Sturmian bounds for H₆⁵⁺ as a trigonal prism

Nuclei 1–3 (charge 1) are at height z = 1.5, 1.8 from the z axis, at azimuths 0°, 120° and 240°; nuclei 4–6 (charge 1) are at height z = −1.5, 1.8 from the z axis, at azimuths 0°, 120° and 240°. They are held fixed. An electron in ℝ³, at distances r₁, …, r₆ from them, has H = −½Δ − 1/r₁ − … − 1/r₆ in atomic units. We enclose its ground energy E.

Bounds are rounded outwards (lower ones down, upper ones up). Gaps come from the printed bounds.

The point group D₃h makes all 6 sites equivalent. The table gives the distances Rᵢⱼ, the potential of the other charges Zⱼ, and ⟨H⟩ (rounded up) in each nucleus's own 1s orbital. Distances, overlaps and matrices are shown rounded, but used unrounded.
site | to 1 | to 2 | to 3 | to 4 | to 5 | to 6 | Σ Zⱼ/Rᵢⱼ | 1s energy
1 | 0 | 3.12 | 3.12 | 3 | 4.33 | 4.33 | 1.44 | −1.92
Site 1 gives E ≤ −1.92, and merging all 6 units of charge gives E ≥ −18.

In the inner product of −½Δ + k²/2, k/rᵢ = Σₙ Pᵢₙ/n, where Pᵢₙ projects on the n² Sturmians of shell n about site i (hydrogen orbitals, all with exponent k). So H ≥ −k²/2 exactly when K = Σ ZᵢPᵢₙ/n is at most k (Birman–Schwinger). Past shell N, replacing 1/n by 1/(N+1) raises K and gives a lower bound on E, while replacing it by 0 gives an upper bound. As Σₙ Pᵢₙ = 1, either leaves a finite matrix.

For N = 1, K ≤ 3 + ½Σ ZᵢPᵢ₁, and that sum's nonzero eigenvalues are those of Mᵢⱼ = S(Rᵢⱼ)Zⱼ, with the overlap S(R) = (1+kR)e^(−kR). For a positive v, the top one lies between the least and greatest (Mv)ᵢ/vᵢ (Collatz–Wielandt). At k = 3.55, S(3) = 0.00028 and the rest are under 0.0005. Each row sums to 1 + 0.00028 + …, which unrounded is at most 1.001. So K ≤ 3 + 1.001/2 ≤ 3.55, and E ≥ −6.30125.
For the upper bound, K ≥ Σ ZᵢPᵢ₁. At k = 1.3, S(3) = 0.099, S(3.12) = 0.088 and S(4.33) = 0.024. Each row sums to 1 + 0.099 + 2×0.088 + 2×0.024, which unrounded is at least 1.322. So K reaches 1.322 ≥ 1.3, and E ≤ −0.845.

More shells, with k tuned, give these bounds in interval arithmetic. Only functions invariant under D₃h are needed, as the ground state is positive.
N | functions | tail 6/(N+1) | lower | upper | gap/(−E) | time
1 | 1 | 3 | −6.13 | −0.86 | 235% | 10 ms
2 | 4 | 2 | −3.58 | −1.24 | 104% | 10 ms
3 | 10 | 3/2 | −2.63 | −1.70 | 41% | 9 ms
4 | 20 | 6/5 | −2.35 | −2.03 | 14% | 10 ms
6 | 56 | 6/7 | −2.266 | −2.215 | 2.3% | 10 ms
8 | 120 | 2/3 | −2.253 | −2.231 | 0.98% | 30 ms
12 | 364 | 6/13 | −2.2468 | −2.2408 | 0.27% | 0.1 s
16 | 816 | 6/17 | −2.2455 | −2.2427 | 0.12% | 0.7 s
20 | 1540 | 2/7 | −2.2450 | −2.2434 | 0.071% | 3.7 s
From N = 12 to 20 the gap falls like N^−2.6. The upper bound passes site 1's −1.92 by N = 4. An uncertified Ritz calculation in 294 Gaussians gives −2.2444.

A cut only misprices the weight beyond it. Here, uncertified, are the N = 20 trial state's weights ⟨Pᵢₙ⟩ in percent, the Gaussians' ⟨1/rᵢ⟩ = −∂E/∂Zᵢ, and the same derivative of the N = 2 lower bound.
site | n=1 | 2 | 3 | 4 | 5 | 6 | n>6 | ⟨1/rᵢ⟩ | at N=2
1 | 8.8 | 14.4 | 24.2 | 27.6 | 15.8 | 3.9 | 5.3 | 0.435 | 1.17
So ⟨−½Δ⟩ ≈ −2.244 + 6×0.435 ≈ 0.37.

Multiplying every length by t, at N = 16, with the nuclear repulsion U ≥ 4.311/t:
t | E | gap/(−E) | E + U at least
0.25 | [−6.5285, −6.5273] | 0.018% | 10.7
0.5 | [−3.9441, −3.9427] | 0.036% | 4.67
0.75 | [−2.8508, −2.8488] | 0.070% | 2.89
1 | [−2.2455, −2.2427] | 0.12% | 2.06
1.25 | [−1.8626, −1.8583] | 0.23% | 1.58
1.5 | [−1.6013, −1.5946] | 0.42% | 1.27
2 | [−1.280, −1.263] | 1.3% | 0.875